Cutting an acyclic C₁₄H₁₆ non-Kekulé diradical into fragments: lower bounds in the Hubbard model

The molecule is C₁₄H₁₆, with the SMILES [CH2]C([CH2])=CC(=CC=C)C(=C)C(=C)C=C. Its 14 carbons, numbered in that order, have one π orbital each, and the 13 bonds are 1–2–3, 4–5–6–7–8, 9–10, 11–12, 13–14, 2–4, 5–9, 9–11 and 11–13. The Hamiltonian is H = −t Σ hᵢⱼ + U Σ nᵢ↑nᵢ↓, where hᵢⱼ = Σσ (c†ᵢσ cⱼσ + h.c.) hops along a bond. Here t = 1 and U = 6, so energies are in units of t.

We bound E₀, the lowest energy of this finite lattice model with 14 π electrons, using interacting pieces of at most six atoms.

Bounds are rounded outwards (lower ones down, upper ones up, after a tiny safety margin that can shift even round values). Gaps and percentages come from the printed numbers.

From above, the best determinant found, with Sᶻ = 1, gives −4.186 and a matrix-product state of bond dimension 200 gives E₀ ≤ −5.401, with a hopping energy of −9.85. For a lower bound, put xᵢ = nᵢ − 1 and qᵢ = xᵢ²/2. Since Σxᵢ = 0, the on-site terms equal 6Σqᵢ. If H is cut into pieces, E₀ is at least the sum of their lowest eigenvalues, each taken over all electron numbers N and spins S (Anderson's bound).

Start with the stars (an atom and its neighbours). A piece that lies inside a larger one is dropped. Each term is shared equally among those of the eight pieces that contain it. Like pieces share a row.

piece | how many | N, S | energy ≥
−(h₁₂ + h₂₃) − (1/2)h₂₄ + 6(q₁ + q₃) + 3q₂ + 2q₄ | 1 | 4, 1 | −1.2496
−(1/2)(h₂₄ + h₄₅) + 3q₂ + 2q₄ + (3/2)q₅ | 2 | 3, 1/2 | −0.6047
−(1/2)(h₄₅ + h₅₆ + h₅₉) + 2(q₄ + q₆ + q₉) + (3/2)q₅ | 1 | 4, 1 | −0.8773
−(1/2)(h₅₉ + h₉,₁₁) − h₉,₁₀ + (3/2)q₅ + 2(q₉ + q₁₁) + 6q₁₀ | 1 | 4, 1 | −1.1307
−(1/2)h₆₇ − h₇₈ + 2q₆ + 3q₇ + 6q₈ | 2 | 3, 1/2 | −0.8765
−(1/2)(h₉,₁₁ + h₁₁,₁₃) − h₁₁,₁₂ + 2(q₉ + q₁₁) + 6q₁₂ + 3q₁₃ | 1 | 4, 1 | −1.0834

So E₀ ≥ −1.2496 − 2×0.6047 − 0.8773 − 1.1307 − 2×0.8765 − 1.0834 = −7.3034. The pieces' ground states disagree: ⟨h₄₅⟩ is 0.94 in {4, 5, 6, 9} but 1.26 in {2, 4, 5} (the symmetry-averaged trial state has 0.77), and ⟨q₅⟩ is 0.042 in {5, 9, 10, 11} but 0.134 in {4, 5, 6, 9} (the trial state has 0.074). Moving a little of a term to the piece where it contributes the higher energy raises the sum.

The next table tunes the shares, then adds a free-electron piece that spans the whole graph (its minimum is −Σ|one-electron levels|), and then lets overlapping pieces trade terms Sᵢ·Sⱼ, xᵢxⱼ and longer hops that cancel in the sum.

pieces | how many | atoms in each | equal | tuned | free piece | trades | gap/hopping energy | seconds
bonds | 13 | 2 | −12.741 | −12.422 | −11.019 | −11.019 | 57% | 1.6
stars | 8 | 3–4 | −7.304 | −6.013 | −6.013 | −5.910 | 5.2% | 2.8
connected triples | 16 | 3 | −8.234 | −7.218 | −7.218 | −7.095 | 17% | 4.8
connected sets of four | 21 | 4 | −8.186 | −5.925 | −5.925 | −5.760 | 3.6% | 16
bonds with all their neighbours | 7 | 4–6 | −7.053 | −5.678 | −5.678 | −5.599 | 2.0% | 26

For the bonds with all their neighbours, the three steps remove 83%, 0% and 5% of the equal shares' gap.

Here is a whole certificate on the bonds with all their neighbours, with the shares from the column “tuned” rounded. A piece's slack is its mean in the trial state less its bound.

piece | copies | N, S | energy ≥ | slack
−(h₁₂ + h₂₃ + h₂₄) − 0.38h₄₅ + 6(q₁ + q₂ + q₃) + 5.14q₄ − 0.24q₅ | 1 | 5, 1/2 | −1.408 | 0.052
0.02(q₄ + q₅) | 1 | 2, 0 or 2, 1 | −0.001 | 0.004
−0.09h₄₅ − 0.13h₅₆ − 0.06h₅₉ − 0.04h₆₇ + 0.16q₄ + 0.82q₅ + 0.62q₆ + 0.03q₇ − 0.01q₉ | 1 | 5, 1/2 | −0.145 | 0.025
−0.53h₄₅ − 0.51h₅₆ − 0.93h₅₉ − 0.99h₉,₁₀ − 0.46h₉,₁₁ + 0.68q₄ + 5.64q₅ + 0.58q₆ + 6.01q₉ + 5.92q₁₀ − 0.11q₁₁ | 1 | 5, 1/2 or 7, 1/2 | −1.460 | 0.132
−0.36h₅₆ − 0.96h₆₇ − h₇₈ − 0.24q₅ + 4.8q₆ + 5.97q₇ + 6q₈ | 1 | 4, 0 | −1.093 | 0.056
−0.01(h₅₉ + h₉,₁₀ + h₉,₁₁ + h₁₁,₁₂ + h₁₁,₁₃) + 0.09q₉ + 0.08q₁₀ + 0.07(q₁₁ + q₁₂) | 1 | 6, 0 | −0.024 | 0.006
−0.53h₉,₁₁ − 0.99(h₁₁,₁₂ + h₁₁,₁₃) − h₁₃,₁₄ − 0.09q₉ + 6.04q₁₁ + 5.93q₁₂ + 6(q₁₃ + q₁₄) | 1 | 5, 1/2 | −1.561 | 0.016

So E₀ ≥ −1.408 − 0.001 − 0.145 − 1.460 − 1.093 − 0.024 − 1.561 = −5.692. The slacks add up to 0.291, which is this certificate's gap, and 45% of that lies in the piece on {4, 5, 6, 9, 10, 11}. The best entry in the table of all the cuts gives −5.599 ≤ E₀ ≤ −5.401.